The first heavy-hole miniband of a Ge/SiGe superlattice with four layers in 7.3 nm

At zero in-plane momentum, a heavy hole's envelope u(z) has H = −(d/dz) p (d/dz) + V, with p = (38.1/m) meV nm² for a relative mass m. These model layers repeat without end:

layer | material | d (nm) | V (meV) | m
1 | Si0.3Ge0.7 | 0.8 | 210 | 0.22
2 | Ge | 3 | 0 | 0.2
3 | Si0.3Ge0.7 | 1.5 | 210 | 0.22
4 | Si0.15Ge0.85 | 2 | 100 | 0.21

Enclose miniband 1 for all Bloch vectors, in meV.

All bounds are rounded outwards (lower ones down, upper ones up). Widths, gaps and percentages come from the printed bounds.

A free (Neumann) cut lets u jump, so it can only lower the levels. A hard (Dirichlet) one forces u = 0, and can only raise them. Neither leaves any dependence on the Bloch vector. Cutting all four interfaces leaves boxes with levels V + p(jπ/d)², from j = 0 if free and j = 1 if hard. Here p ≈ 173.2, 191, 173.2, 181.4 and pπ²/d² ≈ 2671, 209, 760, 448. Rounded outwards, the free levels start 0, 100 and the hard ones 209, 548.

Cutting through the middles of layers 1 and 3 leaves two wells.

between layers | lowest free levels ≥ | lowest hard levels ≤
1 and 3 | 44.6, 209.3 | 112.4, 448.6
3 and 1 | 136.6 | 285.1

Sorted, these put miniband 1 in [44.6, 112.4] and miniband 2 above 136.6, which proves a gap between them.

Each level is certified by a count. A layer's solution with end values u and w gives ⟨H − E⟩ = a(u² + w²) − 2buw, where q = √(|E − V|/p), a = pq cot qd and b = pq/sin qd (hyperbolic if E < V). Adding these forms gives an exact Schur complement, a cyclic matrix in which neighbouring interfaces couple by −b (the last by +b if u is antiperiodic). So the levels below E number Σ ⌊qd/π⌋, over layers with E > V, plus that matrix's negative pivots (Wittrick–Williams).

By Floquet theory the bottom of miniband 1 is the first periodic level. At E = 64.8, with p and q unrounded in the later columns:

layer | E − V | q | qd | a | b
1 | −145.2 | 0.9157 | 0.733 | 253.88 | 198.26
2 | 64.8 | 0.5832 | 1.750 | −20.09 | 112.91
3 | −145.2 | 0.9157 | 1.373 | 180.30 | 85.81
4 | −35.2 | 0.4405 | 0.881 | 113.05 | 79.96

From the interface before layer 1, the diagonal is 366.93, 233.79, 160.21, 293.35 and the corner entry −79.96. These rounded entries have pivots 367, 127, 59.6, 1.7, of the same signs as the exact ones, so the count is 0 + 0 = 0 and the bottom is above 64.8.

The top of miniband 1 is the first antiperiodic level. At E = 72.5:

layer | E − V | q | qd | a | b
1 | −137.5 | 0.8910 | 0.713 | 251.959 | 199.175
2 | 72.5 | 0.6169 | 1.851 | −33.785 | 122.281
3 | −137.5 | 0.8910 | 1.337 | 177.199 | 87.103
4 | −27.5 | 0.3893 | 0.779 | 108.347 | 82.157

From the interface before layer 1, the diagonal is 360.306, 218.174, 143.414, 285.546 and the corner entry 82.157. These rounded entries have pivots 360, 108, 5.1, −4.6, of the same signs as the exact ones, so the count is 0 + 1 = 1 and the top is below 72.5.

Bisecting on the same count gives the levels for each choice of cut:

cut at | bottom ≥ | top ≤ | excess over the last row's width | time
every interface | 0 | 209 | 2632% | –
every barrier | 44.6 | 112.4 | 786% | 0.1 s
middle of layer 1 only | 51.6 | 92.0 | 428% | 65 ms on average
middle of layer 2 only | 64.4 | 161.0 | 1163% | –
middle of layer 3 only | 59.1 | 80.0 | 173% | –
middle of layer 4 only | 64.10 | 73.41 | 22% | –
no cut | 64.84 | 72.49 | – | 47 ms

The free cut in layer 1 loses about 13 at the bottom. Adding γu² just after it and subtracting γu² just before it changes nothing in the uncut crystal, but makes the bound 60.49 at γ = 50, 64.84 at γ = 100 and −63.09 at γ = 200 meV nm. These γ are chosen from the uncut crystal's edge state, as about half, once and twice its p(du/dz)/u ≈ 99.6 there.

With no cut, the bottom is also at most 64.85 and the top at least 72.48, so the width lies in [7.63, 7.65]. Miniband 2 starts in [161.99, 162.00], so the gap above lies in [89.50, 89.52].